Raising a lower bound a few operators at a time: the π electrons of disulfur monoxide

Disulfur monoxide (OS₂, SMILES O=S=S, with its heavy atoms numbered from the left). Bond lengths in Å: O–S2 1.45; S2–S3 1.91. We keep 4 electrons in 3 atom-centred combinations of RHF/6-31G* orbitals, and freeze the other 36. They are 1 = p(O), 2 = p(S2), 3 = p(S3).

Let a_p and b_p remove an up and a down electron from orbital p, and E_pq = a_p†a_q + b_p†b_q. Then H = Σ h_pq E_pq + ½ Σ (pq|rs) (E_pq E_rs − δ_qr E_ps) is defined by these rounded integrals, with h_pq = h_qp and (pq|rs) = (qp|rs) = (rs|pq). Any others are set to zero. That can drop small repulsion integrals, apart from their mean field, which we add to h. With that and the rounding, this H is only a model of the active space. Energies are in millihartree.
h11 = −1600, h22 = −1422, h33 = −1180, h12 = −124, h13 = 8, h23 = −79
(11|11) = 774, (11|22) = 323, (11|33) = 186, (22|22) = 503, (22|33) = 254, (33|33) = 470
(12|12) = 7, (23|23) = 5
(11|13) = 10, (11|23) = −9, (22|12) = 3, (22|13) = −5, (22|23) = −2, (33|12) = −4, (33|13) = 5, (33|23) = 4
(12|23) = −2

E₀ is the lowest energy of this finite-basis H for N↑ = 2 up and N↓ = 2 down electrons. Write u_p = a_p†a_p and d_p = b_p†b_p for the occupations. ⟨H⟩ is linear in the moments, the expectation values of normal-ordered products, which make up the reduced density matrices (RDMs). As H is real, we can take the state to be real, so that a product and its adjoint have the same moment. We also average every state over exchanging up and down, so that ⟨d1⟩ = ⟨u1⟩ and so on. Minimizing ⟨H⟩ over all values of the moments that meet a chosen set of necessary conditions is a semidefinite program, and gives a lower bound (the variational 2-RDM method, or bootstrap).

The N-representability conditions that we impose are:
- Sum rules: ⟨(N↑ − 2)X⟩ = ⟨(N↓ − 2)X⟩ = 0, where X is 1, a_p†a_q or b_p†b_q.
- Products of occupations have the moments of some probability distribution over determinants. Any other moment has the box bounds ±0.5.
- The square O†O has ⟨O†O⟩ ≥ 0 for every real combination O of the operators in a chosen basis, so that their moment matrix ⟨A†B⟩ is positive semidefinite. It has a block for each way of changing N↑ and N↓, up to exchanging them: a†a (with b†b and 1), a†b, aa, ba, a†a†, a†b†, a and a†. Complete blocks give the P (pair), Q (hole pair) and G (particle–hole) conditions. With only two holes, Q alone would already be exact.

This H is small enough to diagonalize, so we do that first. To make a trial state, we take the main kets of the exact lowest state, and optimize and round their amplitudes. This trial state, which we don't normalize, gives an upper bound. In its kets, pq creates the singlet pair a_p†b_q† + a_q†b_p†, and pp creates a_p†b_p†.
ψ = 20|11 23⟩ + 18|11 33⟩ − 18|13 22⟩ + 17|12 33⟩ + 8|11 22⟩ + 6|22 33⟩
Its energy is U ≈ −4015.452, and its correlation energy, counted from the determinant of its most occupied natural orbitals, is 37. The orbitals hold 1.47, 1.17 and 1.36 electrons. By the gap we mean U minus the lower bound, and by a gain or loss a rise or fall of the lower bound. We also solve with complete blocks beforehand, and use that bound and E₀ to judge our progress and decide when to stop.

We start with an empty basis. The bound is then −4332.

At each step we look for single operators or small groups that would rule out the current minimizer, and shortlist them, mainly by cheap estimates that use ψ. We try each candidate by solving again, and keep the one that raises the bound most per operator. Those that we show or work through are picked afterwards: the winner, and a sample that favours large gains and violations. Choices are made before rounding, and ties or very near ties are broken arbitrarily. Gains, losses and computed bounds follow from the rounded gaps, so a very small gain or loss shows as zero. Moments, matrix entries, weights and other diagnostics are each rounded from unrounded values, so they can disagree in the last digits, or show as zero when small. Numbers are computed in floating point unless they are called proved. Proved bounds are rounded outwards, and the windows between them come from the printed numbers, as do percentages. By the minimizer we mean the optimal moments, taken near their analytic centre if they aren't unique.

The dual solution is a certificate: it writes ⟨H⟩ as the bound plus nonnegative terms, such as weighted squares. A term's slack is its value in ψ, so the slacks add up to the gap and show where the bound, or ψ, falls short. In a tight certificate, an operator's square can therefore have a large weight only if the operator nearly annihilates ψ. A certificate's split into squares isn't unique, so squares that we quote in different places can come from different splits. In tables, O combines the new operators, and perhaps some already in the basis, so that its square has a negative average at the minimizer.

Step 1. The gap is 317. We try 22 candidates, and show 6.
Terms with most slack, taking at most one from each block: 244(0.5 − ⟨a1†a2⟩) has 46; 244(0.5 − ⟨u3a1†a2⟩) has 46; 221⟨u1u3d1d3⟩ has 29.
The off-diagonal moments that lower the minimizer's energy most, relative to ψ, are ⟨a1†a2⟩ = 0.5 (0.31 in ψ; coefficient −496 in ⟨H⟩, counting every term with this moment), ⟨a2†a3⟩ = 0.5 (0.34 in ψ; coefficient −316 in ⟨H⟩) and ⟨d1a1†a3⟩ = −0.5 (−0.20 in ψ; coefficient 40 in ⟨H⟩).
add | O | ⟨O†O⟩ | in ψ | gain
b1†b3, b2†b3 | b2†b3 + 0.6 b1†b3 | −0.42 | 0.13 | 79
a2†b1, a3†b1 | a2†b1 + a3†b1 | −1.0 | 0.06 | 26
a2a1, a3a1, a3a2 | a3a1 − 0.4 a2a1 − 0.4 a3a2 | −0.56 | 0.064 | 169
a1†b2†, a2†b1†, a2†b3† | a2†b1† − a2†b3† + 0.9 a1†b2† | −3.3 | 0.06 | 36
a1†b2†, a2†b1†, a3†b2† | a1†b2† − a3†b2† + 0.9 a2†b1† | −3.3 | 0.06 | 36
a1†, a2† | a2† + 0.6 a1† | −0.42 | 0.13 | 79
We keep a2a1, a3a1 and a3a2. To see why a3a2 and a3a1 go together, note that a3a2|13 22⟩ = −a3a1|11 23⟩. These kets have amplitudes −18 and 20 in ψ, so they cancel in a3a2 − 0.9 a3a1. Its square averages to 0.036 in ψ, against 0.26 for a3a2 alone. The new certificate has a3a1 in the square of a3a1 − 0.72 a3a2 − 0.47 a2a1, with weight 339.

Step 2. The gap is 148.0. We try 22 candidates, and show 12.
Terms with most slack: 60(0.5 + ⟨d1a1†a3⟩) has 18; 52(0.5 − ⟨d1a2†a3⟩) has 15.
(a) The minimizer has ⟨d2a1†a3⟩ = 0.42 (−0.10 in ψ; coefficient −20 in ⟨H⟩), ⟨u1⟩ = 0.70, ⟨u3⟩ = 0.71, ⟨u1d2⟩ = 0.5, ⟨u2d3⟩ = 0.5 and ⟨a1†a3⟩ = −0.29. For O = a2†b1 + a2†b3,
⟨O†O⟩ = [⟨u1⟩ − ⟨u1d2⟩] + [⟨u3⟩ − ⟨u2d3⟩] + 2[⟨a1†a3⟩ − ⟨d2a1†a3⟩] = 0.20 + 0.21 − 1.42 = −1.01, against 0.27 in ψ.
Adding a2†b1 and a2†b3 gains 20.0.
(b) The minimizer has ⟨d3a2†a3⟩ = −0.31 (0.27 in ψ; coefficient 16 in ⟨H⟩), ⟨a2†b3†b2a3⟩ = −0.5 (0.16 in ψ; coefficient 10 in ⟨H⟩), ⟨u2⟩ = 0.58, ⟨u3d3⟩ = 0.42 and ⟨a2†a3⟩ = 0.35. For O = a3†b3† + 0.8 a2†b3† + 0.8 a3†b2†,
⟨O†O⟩ = [1 − 2⟨u3⟩ + ⟨u3d3⟩] + 1.28[1 − ⟨u2⟩ − ⟨u3⟩ + ⟨u2d3⟩] + 3.2[⟨d3a2†a3⟩ − ⟨a2†a3⟩] + 1.28⟨a2†b3†b2a3⟩ = 0.00 + 0.27 − 2.11 − 0.64 = −2.48, against 0.24 in ψ.
Adding a2†b3†, a3†b2† and a3†b3† would constrain ⟨a2†b3†b2a3⟩, whose box-bound term has slack 7. They gain 18.3.
(c) For O = a2†b1† − a2†b3†,
⟨O†O⟩ = [1 − ⟨u1⟩ − ⟨u2⟩ + ⟨u1d2⟩] + [1 − ⟨u2⟩ − ⟨u3⟩ + ⟨u2d3⟩] − 2[⟨d2a1†a3⟩ − ⟨a1†a3⟩] = 0.22 + 0.21 − 1.42 = −0.99, against less than 0.01 in ψ.
Adding a2†b1† and a2†b3† gains 20.0.
Gains from other candidates: a1†b1 and a3†b1 → 15.2; a2†b1 and a3†b1 → 13.6; a2†b2 and a3†b2 → 7.4; b2a2, b3a2 and b2a3 → 10.7; a1†b1† and a2†b2† → 7.0; a1†b2†, a2†b1† and a2†b2† → 11.5; a1†b2† and a2†b2† → 7.7; a1†b2† and a3†b2† → 20.0; a2†b3† and a3†b3† → 15.5.
We keep a2†b1 and a2†b3.

Step 3. The gap is 128.0. We try 22 candidates, and show 11.
Slack in each block or other part of the certificate, leaving out any that rounds to zero: box bounds 75, determinants 29, a†b 5, aa 19.
(a) The minimizer has ⟨a1†b2†b1a2⟩ = −0.5 (0.12 in ψ; coefficient 14 in ⟨H⟩), ⟨a1†b2†b3a2⟩ = 0.5 (0.14 in ψ; coefficient −8 in ⟨H⟩), ⟨d1a1†a3⟩ = −0.5 (−0.20 in ψ; coefficient 40 in ⟨H⟩), ⟨u1⟩ = 0.71, ⟨u2⟩ = 0.59, ⟨u1d1⟩ = 0.41, ⟨u1d3⟩ = 0.5 and ⟨u2d2⟩ = 0.17. For O = a3†b1 − 0.9 a1†b1 + 0.9 a2†b2,
⟨O†O⟩ = [⟨u1⟩ − ⟨u1d3⟩] + 0.81[⟨u1⟩ − ⟨u1d1⟩] + 0.81[⟨u2⟩ − ⟨u2d2⟩] + 1.8⟨d1a1†a3⟩ − 1.8⟨a1†b2†b3a2⟩ + 1.62⟨a1†b2†b1a2⟩ = 0.21 + 0.24 + 0.34 − 0.90 − 0.90 − 0.81 = −1.82, against 0.21 in ψ.
Adding a1†b1, a2†b2 and a3†b1 would constrain ⟨d1a2†a3⟩, ⟨a1†b2†b1a2⟩, ⟨d2a2†a3⟩, ⟨d1a1†a3⟩ and 2 more, whose box-bound terms have slack 15 + 9 + 7 + 6 + 6 = 43. They gain 35.0, and separately they gain 3.1, 5.6 and 14.0.
(b) The minimizer has ⟨a1†b1†b2a2⟩ = −0.5 (0.04 in ψ; coefficient 14 in ⟨H⟩) and ⟨u1d2⟩ = 0.5. For O = a1†b2 − 0.9 a2†b1,
⟨O†O⟩ = [⟨u2⟩ − ⟨u1d2⟩] + 0.81[⟨u1⟩ − ⟨u1d2⟩] + 1.8⟨a1†b1†b2a2⟩ = 0.09 + 0.17 − 0.90 = −0.64, against 0.47 in ψ.
Adding a1†b2 would constrain ⟨a1†b1†b2a2⟩ and ⟨a1†b3†b2a2⟩, whose box-bound terms have slack 8 + 3 = 11. It gains 8.0.
Gains from other candidates: a2†b2 → 5.6; a3†b1 → 14.0; a3†b2 → 6.6; a3†b3 → 1.2; b1a1, b2a1 and b3a1 → 12.9; b1a1, b1a2 and b1a3 → 12.9; a1†b1† and a2†b2† → 7.0; a2†b1† and a2†b2† → 7.7; a3†b2† and a3†b3† → 15.5.
We keep a3†b1, which moves an electron from p(O) to p(S3) and flips its spin. The operator a3†b1 + 0.9 a2†b1 puts an electron into the bonding combination of p(S3) and p(S2), φ3 + 0.9φ2 (where φ_p is orbital p), which already holds 0.97 up electrons. So its square averages to only 0.047 in ψ, against 0.19 for a3†b1 alone. The new certificate has a3†b1 in the square of a2†b1 + a3†b1, with weight 26.

Step 4. The gap is 114.0. We try 22 candidates, and show 6.
Off the diagonal, the energy is lowered most by ⟨d1a1†a3⟩ = −0.5 (−0.20 in ψ; coefficient 40 in ⟨H⟩), ⟨a2†a3⟩ = 0.37 (0.34 in ψ; coefficient −316 in ⟨H⟩), ⟨a1†b2†b1a2⟩ = −0.5 (0.12 in ψ; coefficient 14 in ⟨H⟩) and ⟨a1†b1†b2a2⟩ = −0.5 (0.04 in ψ; coefficient 14 in ⟨H⟩).
The minimizer has ⟨a1†b3†b2a2⟩ = 0.5 (0.13 in ψ; coefficient −8 in ⟨H⟩), ⟨u2⟩ = 0.57, ⟨u3⟩ = 0.67, ⟨u1d2⟩ = 0.5 and ⟨u2d3⟩ = 0.5. For O = a1†b2 + 0.9 a2†b3,
⟨O†O⟩ = [⟨u2⟩ − ⟨u1d2⟩] + 0.81[⟨u3⟩ − ⟨u2d3⟩] − 1.8⟨a1†b3†b2a2⟩ = 0.07 + 0.14 − 0.90 = −0.69, against 0.11 in ψ.
Adding a1†b2 would constrain ⟨a1†b1†b2a2⟩ and ⟨a1†b3†b2a2⟩, whose box-bound terms have slack 8 + 3 = 11. It gains 8.1.
Other candidates:
add | O | ⟨O†O⟩ | in ψ | gain
a1†a2, b1†b2, d3 | a1†a2 + 0.9 b1†b2 − 0.7 d3 | −1.2 | 0.40 | 11.9
a1†b1, a2†b2 | a2†b1 + 0.9 a1†b1 − 0.9 a2†b2 | −2.1 | 0.20 | 21.0
a3†b2 | a3†b2 − 0.9 a2†b3 | −0.69 | 0.47 | 12.3
a1†b1†, a2†b2† | a1†b1† + a2†b2† | −1.0 | 0.24 | 7.0
a2†b3†, a3†b3† | a3†b3† + 0.7 a2†b3† | −0.41 | 0.015 | 9.0
We keep a3†b2, which moves an electron from p(S2) to p(S3) and flips its spin. The new certificate has a3†b2 in the square of a3†b1 + 0.73 a3†b2 − 0.36 a2†b3 + 0.29 a2†b1, with weight 19, and its cross terms with a3†b2 supply all of the coefficient 10 of ⟨a2†b2†b3a3⟩ in ⟨H⟩.

Step 5. The gap is 101.7. We try 22 candidates, and show 10.
The minimizer has ⟨d3a2†a3⟩ = −0.01 (0.27 in ψ; coefficient 16 in ⟨H⟩), ⟨u2⟩ = 0.58, ⟨u3⟩ = 0.68, ⟨u2d3⟩ = 0.5, ⟨u3d3⟩ = 0.35 and ⟨a2†a3⟩ = 0.37. For O = a3†b2 − 0.7 a3†b3,
⟨O†O⟩ = [⟨u2⟩ − ⟨u2d3⟩] + 0.49[⟨u3⟩ − ⟨u3d3⟩] − 1.4[⟨a2†a3⟩ − ⟨d3a2†a3⟩] = 0.08 + 0.16 − 0.53 = −0.29, against 0.21 in ψ.
Adding a3†b3 gains 5.3.
Other candidates:
add | O | ⟨O†O⟩ | in ψ | gain
a1†a2, b1†b2, d3 | a1†a2 + 0.9 b1†b2 − 0.6 d3 | −1.1 | 0.40 | 9.1
a2†a3, d2, b2†b3 | a2†a3 + 0.9 b2†b3 − 0.8 d2 | −1.1 | 0.63 | 7.9
a1†b1, a2†b2 | a2†b1 + 0.9 a1†b1 − 0.9 a2†b2 | −2.1 | 0.20 | 36.5
a2†b2 | a2†b2 − 0.9 a2†b1 + 0.9 a3†b2 | −1.6 | 0.30 | 21.7
b2a2, b3a2, b2a3 | b2a2 − 0.8 b3a2 − 0.8 b2a3 | −1.4 | 0.45 | 10.8
a1†b1†, a2†b2† | a1†b1† + a2†b2† | −1.0 | 0.24 | 7.0
a1†b2†, a2†b1†, a2†b2† | a2†b2† + 0.8 a1†b2† + 0.8 a2†b1† | −2.5 | 0.03 | 11.4
a1†b2†, a2†b2† | a2†b2† + 0.9 a1†b2† | −1.0 | <0.01 | 7.2
a2†b3†, a3†b3† | a3†b3† + 0.7 a2†b3† | −0.41 | 0.015 | 8.9
We keep a2†b2, which flips the spin in p(S2). The operator a2†b2 + 1.1 a3†b2 puts an electron into the bonding combination of p(S2) and p(S3), φ2 + 1.1φ3, which already holds 0.97 up electrons. So its square averages to only 0.054 in ψ, against 0.28 for a2†b2 alone. The new certificate has a2†b2 in the square of a3†b2 + 0.68 a2†b2 − 0.52 a2†b3 − 0.24 a2†b1 + …, with weight 36, and its cross terms with a2†b2 supply all of the coefficient 12 of ⟨d2a1†a2⟩ in ⟨H⟩.

Step 6. The gap is 80.0. We try 22 candidates, and show 7.
Slack by part: box bounds 29, determinants 27, a†b 6, aa 18.
Off the diagonal, the energy is lowered most by ⟨a1†a2⟩ = 0.341 (0.313 in ψ; coefficient −496 in ⟨H⟩), ⟨d1a1†a3⟩ = −0.5 (−0.20 in ψ; coefficient 40 in ⟨H⟩) and ⟨a1†b2†b1a2⟩ = −0.5 (0.12 in ψ; coefficient 14 in ⟨H⟩).
The minimizer has ⟨a1†b1†b2a2⟩ = −0.5 (0.04 in ψ; coefficient 14 in ⟨H⟩), ⟨u1⟩ = 0.72, ⟨u2⟩ = 0.59 and ⟨u1d2⟩ = 0.5. For O = a1†b2 − 0.9 a2†b1,
⟨O†O⟩ = [⟨u2⟩ − ⟨u1d2⟩] + 0.81[⟨u1⟩ − ⟨u1d2⟩] + 1.8⟨a1†b1†b2a2⟩ = 0.09 + 0.18 − 0.90 = −0.63, against 0.47 in ψ.
Adding a1†b2 gains 20.4.
Other candidates:
add | O | ⟨O†O⟩ | in ψ | gain
a1†a2, u3, b1†b2 | a1†a2 + b1†b2 − 0.6 u3 | −1.0 | 0.43 | 7.1
a1†b1 | a1†b1 − 0.8 a3†b1 − 0.6 a2†b2 | −0.84 | 0.16 | 14.8
a3†b3 | a3†b3 − 0.8 a2†b2 + 0.8 a2†b3 | −0.79 | 0.27 | 15.2
b1a1, b3a1, b2a2 | b1a1 + b2a2 + 0.6 b3a1 | −0.80 | 1.0 | 6.4
a1†b1†, a2†b2† | a1†b1† + a2†b2† | −1.0 | 0.24 | 7.0
a3†b1†, a3†b3† | a3†b3† − 0.9 a3†b1† | −0.53 | 0.027 | 6.3
We keep a1†b2, which moves an electron from p(S2) to p(O) and flips its spin. The operator a1†b2 + 0.8 a2†b2 puts an electron into the bonding combination of p(O) and p(S2), φ1 + 0.8φ2, which already holds 0.98 up electrons. So its square averages to only 0.025 in ψ, against 0.15 for a1†b2 alone. The new certificate has a1†b2 in the square of a1†b2 − 0.52 a3†b2 + 0.38 a2†b2 − 0.05 a2†b1 + …, with weight 144, and its cross terms with a1†b2 supply all of the coefficient 14 of ⟨a1†b1†b2a2⟩ in ⟨H⟩.

Step 7. The gap is 59.6. We try 22 candidates, and show 9.
Slack by part: box bounds 21, determinants 16, a†b 16, aa 7.
Off the diagonal, the energy is lowered most by ⟨d1a1†a3⟩ = −0.5 (−0.20 in ψ; coefficient 40 in ⟨H⟩), ⟨a1†b2†b1a2⟩ = −0.5 (0.12 in ψ; coefficient 14 in ⟨H⟩) and ⟨a1†a2⟩ = 0.328 (0.313 in ψ; coefficient −496 in ⟨H⟩).
The minimizer has ⟨d3a1†a3⟩ = 0.07 (−0.18 in ψ; coefficient 20 in ⟨H⟩), ⟨u1⟩ = 0.70, ⟨u3⟩ = 0.66, ⟨u1d3⟩ = 0.52, ⟨u3d3⟩ = 0.32 and ⟨a1†a3⟩ = −0.30. For O = a3†b3† − 0.8 a1†b3†,
⟨O†O⟩ = [1 − 2⟨u3⟩ + ⟨u3d3⟩] + 0.64[1 − ⟨u1⟩ − ⟨u3⟩ + ⟨u1d3⟩] − 1.6[⟨d3a1†a3⟩ − ⟨a1†a3⟩] = 0.00 + 0.10 − 0.59 = −0.49, against 0.017 in ψ.
Adding a1†b3† and a3†b3† gains 7.3.
Other candidates:
add | O | ⟨O†O⟩ | in ψ | gain
u1, a1†a2, b1†b2 | a1†a2 + 0.9 b1†b2 − 0.5 u1 | −0.65 | 0.32 | 5.0
a2†a1, u3, b2†b1 | a2†a1 + b2†b1 − 0.6 u3 | −0.76 | 0.73 | 5.5
a2†a3, d2, b2†b3 | b2†b3 + 0.9 a2†a3 − 0.6 d2 | −0.67 | 0.64 | 3.9
a1†b1 | a1†b1 − 0.9 a3†b1 − 0.7 a2†b2 | −1.1 | 0.18 | 15.8
a1†b3 | a1†b3 + 0.9 a2†b3 | −0.20 | 0.036 | 12.7
a3†b3 | a3†b3 − 0.9 a2†b2 + 0.7 a2†b3 | −0.70 | 0.37 | 12.0
a1†b1†, a1†b2†, a2†b1† | a1†b2† + a2†b1† + 0.7 a1†b1† | −1.2 | 0.36 | 18.8
a3†b1†, a3†b3† | a3†b3† − 0.8 a3†b1† | −0.48 | 0.017 | 7.3
We keep a1†b1, which flips the spin in p(O). The operator a1†b1 − 0.9 a3†b1 puts an electron into the combination of orbitals φ1 − 0.9φ3, which already holds 0.95 up electrons. So its square averages to only 0.048 in ψ, against 0.25 for a1†b1 alone. The new certificate has a1†b1 in the square of a1†b2 + 0.78 a3†b1 + 0.54 a2†b2 − 0.27 a1†b1 + …, with weight 48, and its cross terms with a1†b1 supply all of the coefficient 14 of ⟨a1†b2†b1a2⟩ in ⟨H⟩.

If a square averages to −v at the minimizer, forcing it up to zero should raise the bound by about kv²/2, where k is its stiffness. A new operator often gains more than that, since it allows other squares too. One extra solve gives the stiffness of every square: 1/k = gᵀ(∇²Φ)⁻¹g, where g is the gradient of that average with respect to the independent moments, and Φ = −μ Σ log det is the interior-point solver's barrier, summed over the blocks and scalar inequalities, at the central path's point with μ = gap/200. These estimates can be a poor guide, so we leave them out at steps where box bounds account for much of the gap.

Step 8. The gap is 43.8. We try 22 candidates, and show 7.
Terms with most slack: the square of a3†b2 − 0.79 a1†b2 + 0.22 a2†b2 + 0.1 a3†b1 + … with weight 143 has 12; 533⟨u2u3d2d3⟩ has 8; 292⟨u1u2d1d2⟩ has 8.
Off the diagonal, the energy is lowered most by ⟨a1†a2⟩ = 0.327 (0.313 in ψ; coefficient −496 in ⟨H⟩), ⟨a2†b3†b2a3⟩ = −0.5 (0.16 in ψ; coefficient 10 in ⟨H⟩) and ⟨a1†a3⟩ = −0.30 (−0.24 in ψ; coefficient 32 in ⟨H⟩).
The minimizer has ⟨u1d1⟩ = 0.396 (0.48 in ψ), ⟨a1†b1†b3a2⟩ = −0.115 (−0.05 in ψ; coefficient 0 in ⟨H⟩), ⟨u1⟩ = 0.698, ⟨u2⟩ = 0.64, ⟨u3⟩ = 0.66 and ⟨u2d3⟩ = 0.48. For O = a1†b1† + 0.5 a3†b2†,
⟨O†O⟩ = [1 − 2⟨u1⟩ + ⟨u1d1⟩] + 0.25[1 − ⟨u2⟩ − ⟨u3⟩ + ⟨u2d3⟩] + ⟨a1†b1†b3a2⟩ = 0.000 + 0.045 − 0.115 = −0.070, against 0.0065 in ψ.
Adding a1†b1† and a3†b2† would give the enlarged matrix the lowest eigenvalue −0.057, whose eigenvector's square has stiffness 5500, which suggests a gain of 8.9. They gain 7.8.
Other candidates:
add | lowest eigenvector of the enlarged matrix | eigenvalue −v | eigenvector's square in ψ | k | kv²/2 | gain
a1†b3 | 0.7 a1†b3 − 0.4 a1†b2 + 0.3 a2†b3 + 0.2 a3†b2 + … | −0.10 | 0.020 | 22 | 0.1 | 18.6
a3†b3 | 0.6 a2†b2 − 0.6 a3†b3 − 0.4 a2†b3 + 0.2 a3†b2 + … | −0.39 | 0.11 | 100 | 7.6 | 8.2
b2a2, b3a2, b2a3 | 0.6 b3a2 + 0.6 b2a3 − 0.5 b2a2 | −0.21 | 0.28 | 840 | 19 | 3.3
a1†b1†, a2†b3† | 0.9 a1†b1† + 0.4 a2†b3† | −0.057 | 0.0051 | 5500 | 8.9 | 7.8
a2†b1†, a2†b3†, a3†b2† | 0.7 a3†b2† + 0.7 a2†b3† − 0.4 a2†b1† | −0.40 | 0.17 | 510 | 41 | 6.2
a2†b3†, a3†b2† | 0.7 a2†b3† + 0.7 a3†b2† | −0.33 | 0.33 | 380 | 21 | 3.3
We keep a1†b3, which moves an electron from p(S3) to p(O) and flips its spin. The operator a1†b3 + 0.8 a2†b3 puts an electron into the bonding combination of p(O) and p(S2), φ1 + 0.8φ2, which already holds 0.98 up electrons. So its square averages to only 0.026 in ψ, against 0.13 for a1†b3 alone. The new certificate has a1†b3 in the square of a1†b3 + 0.53 a2†b3 − 0.44 a1†b2 − 0.08 a2†b1 + …, with weight 319, and its cross terms with a1†b3 supply −281 of the coefficient −316 of ⟨a2†a3⟩ in ⟨H⟩.

Step 9. The gap is 25.17. We try 22 candidates, and show 6.
Off the diagonal, the energy is lowered most by ⟨a2†b3†b2a3⟩ = −0.5 (0.16 in ψ; coefficient 10 in ⟨H⟩).
The minimizer has ⟨a2†b3†b2a3⟩ = −0.5 (0.16 in ψ; coefficient 10 in ⟨H⟩), ⟨u2⟩ = 0.60, ⟨u3⟩ = 0.67 and ⟨u2d3⟩ = 0.47. For O = a2†b3† + a3†b2†,
⟨O†O⟩ = 2[1 − ⟨u2⟩ − ⟨u3⟩ + ⟨u2d3⟩] + 2⟨a2†b3†b2a3⟩ = 0.40 − 1.00 = −0.60, against 0.65 in ψ.
Adding a2†b3† and a3†b2† gains 3.00.
Other candidates:
add | O | ⟨O†O⟩ | in ψ | gain
1, a3†a2, b3†b2 | a3†a2 + b3†b2 − 0.5 | −0.77 | 0.55 | 3.94
a3†a2, u3, b3†b2 | a3†a2 + b3†b2 − 0.6 u3 | −0.82 | 0.48 | 4.38
a3†b3 | a3†b3 − 0.9 a2†b2 + 0.7 a2†b3 | −0.74 | 0.37 | 10.89
a2†b2†, a2†b3†, a3†b2† | a2†b3† + a3†b2† + 0.6 a2†b2† | −0.92 | 0.35 | 9.29
a3†b1†, a3†b3† | a3†b3† − 0.4 a3†b1† | −0.031 | 0.0003 | 8.08
We keep a3†b3, which flips the spin in p(S3). Note that a2†b3|11 33⟩ = −a3†b3|11 23⟩. These kets have amplitudes 18 and 20 in ψ, so they cancel in a2†b3 + 0.9 a3†b3. Its square averages to 0.0003 in ψ, against 0.25 for a2†b3 alone. The new certificate has a3†b3 in the square of a3†b2 − 0.82 a3†b1 − 0.48 a2†b3 − 0.46 a3†b3 + …, with weight 163, and its cross terms with a3†b3 supply −149 of the coefficient −316 of ⟨a2†a3⟩ in ⟨H⟩.

Step 10. The gap is 14.28. We try 22 candidates, and show 7.
Slack by part: determinants 5.6, a†b 8.7.
Terms with most slack: the square of a2†b3 + 0.94 a1†b3 − 0.78 a3†b1 − 0.66 a2†b1 + … with weight 92 has 6.5; 306⟨u2u3d2d3⟩ has 4.5.
The minimizer has ⟨u1d1⟩ = 0.420 (0.48 in ψ), ⟨u1⟩ = 0.710, ⟨u3⟩ = 0.70, ⟨u1d3⟩ = 0.54, ⟨a1†a3⟩ = −0.247 and ⟨d1a1†a3⟩ = −0.192. For O = a1†b1† − 0.4 a1†b3†,
⟨O†O⟩ = [1 − 2⟨u1⟩ + ⟨u1d1⟩] + 0.16[1 − ⟨u1⟩ − ⟨u3⟩ + ⟨u1d3⟩] − 0.8[⟨d1a1†a3⟩ − ⟨a1†a3⟩] = 0.000 + 0.021 − 0.044 = −0.023, against 0.0006 in ψ.
Adding a1†b1† and a1†b3† would give eigenvalue −0.020 and stiffness 56000, so we expect 11. They gain 8.85.
Other candidates:
add | eigenvector | −v | in ψ | k | kv²/2 | gain
a1†b1†, a1†b2† | 0.9 a1†b1† + 0.3 a1†b2† | −0.022 | <0.0001 | 58000 | 14 | 9.96
a1†b1†, a2†b3† | 0.9 a1†b1† + 0.3 a2†b3† | −0.023 | 0.0003 | 49000 | 13 | 9.30
a1†b1†, a3†b2† | 0.9 a1†b1† + 0.3 a3†b2† | −0.023 | 0.0003 | 49000 | 13 | 9.30
a1†b3†, a2†b2† | 0.8 a2†b2† − 0.6 a1†b3† | −0.015 | 0.0030 | 27000 | 3.0 | 3.31
a2†b2†, a3†b2† | 0.8 a2†b2† + 0.6 a3†b2† | −0.014 | 0.0035 | 23000 | 2.3 | 1.98
a2†b2†, a3†b3† | 0.9 a3†b3† − 0.4 a2†b2† | −0.013 | 0.0005 | 19000 | 1.6 | 1.18
We keep a1†b1† and a1†b2†. Note that a1†b1†|22 33⟩ = −a1†b2†|12 33⟩. These kets have amplitudes 6 and 17 in ψ, so they cancel in a1†b1† + 0.35 a1†b2†. Its square averages to less than 0.00001 in ψ, against 0.015 for a1†b1† alone. The new certificate has a1†b2† in the square of a1†b1† + 0.27 a1†b2†, with weight 613, and its cross terms with a1†b2† supply −336 of the coefficient −496 of ⟨a1†a2⟩ in ⟨H⟩.

Step 11. The gap is 4.32. We try 8 candidates, and show 6.
Slack by part: determinants 0.30, a†b 3.57, a†b† 0.45.
Terms with most slack: the square of a2†b3 − 0.47 a3†b2 + 0.39 a3†b3 + 0.36 a1†b3 + … with weight 146 has 3.4.
(a) The minimizer has ⟨d2a1†a2⟩ = 0.168 (0.189 in ψ; coefficient 12 in ⟨H⟩), ⟨u2⟩ = 0.595 (0.587 in ψ), ⟨u1⟩ = 0.721, ⟨u1d2⟩ = 0.443, ⟨u2d2⟩ = 0.296 and ⟨a1†a2⟩ = 0.302. For O = a2†b2† + 0.9 a1†b2†,
⟨O†O⟩ = [1 − 2⟨u2⟩ + ⟨u2d2⟩] + 0.81[1 − ⟨u1⟩ − ⟨u2⟩ + ⟨u1d2⟩] + 1.8[⟨d2a1†a2⟩ − ⟨a1†a2⟩] = 0.106 + 0.103 − 0.241 = −0.032, against 0.0030 in ψ.
Adding a2†b2† would give eigenvalue −0.021 and stiffness 16000, so we expect 3.5. It gains 3.93.
(b) The minimizer has ⟨u3d3⟩ = 0.367 (0.383 in ψ) and ⟨u3⟩ = 0.684 (0.678 in ψ). For A = a3†b3† and B = a1†b2†,
⟨A†A⟩ = 1 − 2⟨u3⟩ + ⟨u3d3⟩ = 0
⟨A†B⟩ = ⟨a1†b2†b3a3⟩ = −0.061, ⟨B†B⟩ = 1 − ⟨u1⟩ − ⟨u2⟩ + ⟨u1d2⟩ = 0.13
So O = A + 0.4B has ⟨O†O⟩ = −0.028, against 0.0006 in ψ.
Adding a3†b3† would give eigenvalue −0.025 and stiffness 21000, so we expect 6.6, except that a gain can't exceed the gap. It gains 3.72.
(c) The minimizer has ⟨u1d1⟩ = 0.452 (0.485 in ψ). For A = a1†b1† and B = a3†b1†,
⟨A†A⟩ = 1 − 2⟨u1⟩ + ⟨u1d1⟩ = 0.0095
⟨A†B⟩ = −⟨a1†a3⟩ + ⟨d1a1†a3⟩ = 0.047, ⟨B†B⟩ = 1 − ⟨u1⟩ − ⟨u3⟩ + ⟨u1d3⟩ = 0.143
So O = A − 0.3B has ⟨O†O⟩ = −0.0058, against 0.00015 in ψ.
Adding a3†b1† would give eigenvalue −0.0061 and stiffness 27000, so we expect 0.50. It gains 1.08.
Gains from other candidates: a2†b1†, a2†b2† and a3†b3† → 4.18; a2†b3† → 0.69; a3†b2† → 0.92.
We keep a2†b2†, which puts a pair into p(S2). Note that a1†b2†|12 33⟩ = −a2†b2†|11 33⟩. These kets have amplitudes 17 and 18 in ψ, so they cancel in a1†b2† + 0.94 a2†b2†. Its square averages to less than 0.0001 in ψ, against 0.12 for a1†b2† alone. The new certificate has a2†b2† in the square of a1†b2† + 0.8 a2†b2† + 0.42 a1†b1†, with weight 332.

With 15 operators added, the bound is −4015.841 and the gap is 0.389. We stop here, because little is left to gain in this way.

To judge what completing one block would gain, we can add up kv²/2 over the negative eigenvectors that it would have at the last minimizer:
block | lowest eigenvalue | Σ kv²/2 | gain
a†a | −0.0054 | 0.50 | 0.246
ba | 0.0032 | 0 | 0.000
a†a† | 0 | 0 | 0.000
a†b† | −0.014 | 0.64 | 0.246
Completing every block, which gives all of P, Q and G, would leave a gap of 0.143. Adding the T1 and T2 conditions as well, ⟨O†O + OO†⟩ ≥ 0 for every cubic O, would leave 0.143.

To see which of the first 10 choices still matter, we take each out of the final basis in turn:
operators | gain when added | loss if removed now
a2a1, a3a1, a3a2 | 169 | 0.000
a2†b1, a2†b3 | 20.0 | 39.4
a3†b1 | 14.0 | 23.45
a3†b2 | 12.3 | 35.1
a2†b2 | 21.7 | 18.76
a1†b2 | 20.4 | 2.428
a1†b1 | 15.8 | 8.69
a1†b3 | 18.6 | 5.46
a3†b3 | 10.89 | 8.69
a1†b1†, a1†b2† | 9.96 | 13.89

For a proof in whole numbers, we take the conditions that we chose, and leave out operators or split blocks wherever that loses little. We then search for whole numbers near their sum-of-squares certificate for 10⟨H⟩, by lattice reduction and simulated annealing. Each Gram matrix Z below is given by its lower triangle. It is positive semidefinite, since in Gaussian elimination every pivot is positive, and so Σ Z_AB ⟨A†B⟩ ≥ 0.

a3†b2: 2634
a3†b1: −2399 2632
a2†b1: −640 1057 1272
a2†b3: −50 58 487 1073
a1†b2: −142 589 1037 680 1053
a3†b3: −441 201 −80 658 80 726
a1†b3: −58 0 −589 −489 −580 −56 555
a2†b2: 482 −257 −303 −145 −106 −50 297 428
a1†b1: −98 143 207 98 151 0 −98 −70 45
Pivots: 2634, 447, 614, 724, 35, 2.7, 3.9, 0.22, 0.25

a1†b1†: 6297
a1†b2†: 3326 3936
a2†b2†: 1107 2619 2094
Pivots: 6297, 2179, 0.41

Sum rules: (N↑ − 2)(−160 a1†a2 − 120 a1†a3 − 360 a2†a3 − 5936 b1†b2 + 490 b1†b3 + 594 b2†b3)
Subtract the averages of all these from 10⟨H⟩. For example, these coefficients of 10⟨H⟩ split as follows:
⟨a1†a2⟩: −4960 = −5102 (a†b) − 11890 (a†b†) + 12032 (sum rules)
⟨a1†a3⟩: 320 = 1180 (a†b) − 860 (sum rules)
⟨a2†a3⟩: −3160 = −2332 (a†b) − 828 (sum rules)
⟨u1a2†a3⟩: −360 = −360 (sum rules)
⟨d1a1†a3⟩: 400 = −90 (a†b) + 490 (sum rules)
The part of the remainder that has only occupations is −12327 − 19419⟨u1⟩ − 24431⟨u2⟩ − 25954⟨u3⟩ + 6320⟨u1u2⟩ + 3720⟨u1u3⟩ + 1488⟨u1d1⟩ + 4849⟨u1d2⟩ + 6907⟨u1d3⟩ + 4980⟨u2u3⟩ + 3364⟨u2d2⟩ + 8787⟨u2d3⟩ + 5426⟨u3d3⟩.
Its values on determinants, each averaged with its image under the exchange of up and down, are −40159 on u1u2d1d3, −40159 on u1u2d2d3, −40159 on u1u3d1d3, −40158.5 on u1u3d2d3, −40156 on u1u2d1d2 and −40155 on u2u3d2d3.
Every other moment cancels.
So E₀ ≥ −40159/10. The computed bound was −4015.841, so this shorter proof gives up 0.059.

With the trial state, we have proved −4015.900 ≤ E₀ ≤ −4015.452, a window of 0.448, or 1.2% of ψ's correlation energy. Our earlier diagonalization gave E₀ ≈ −4015.595, so the lower bound is off by 0.305 and the upper by 0.143.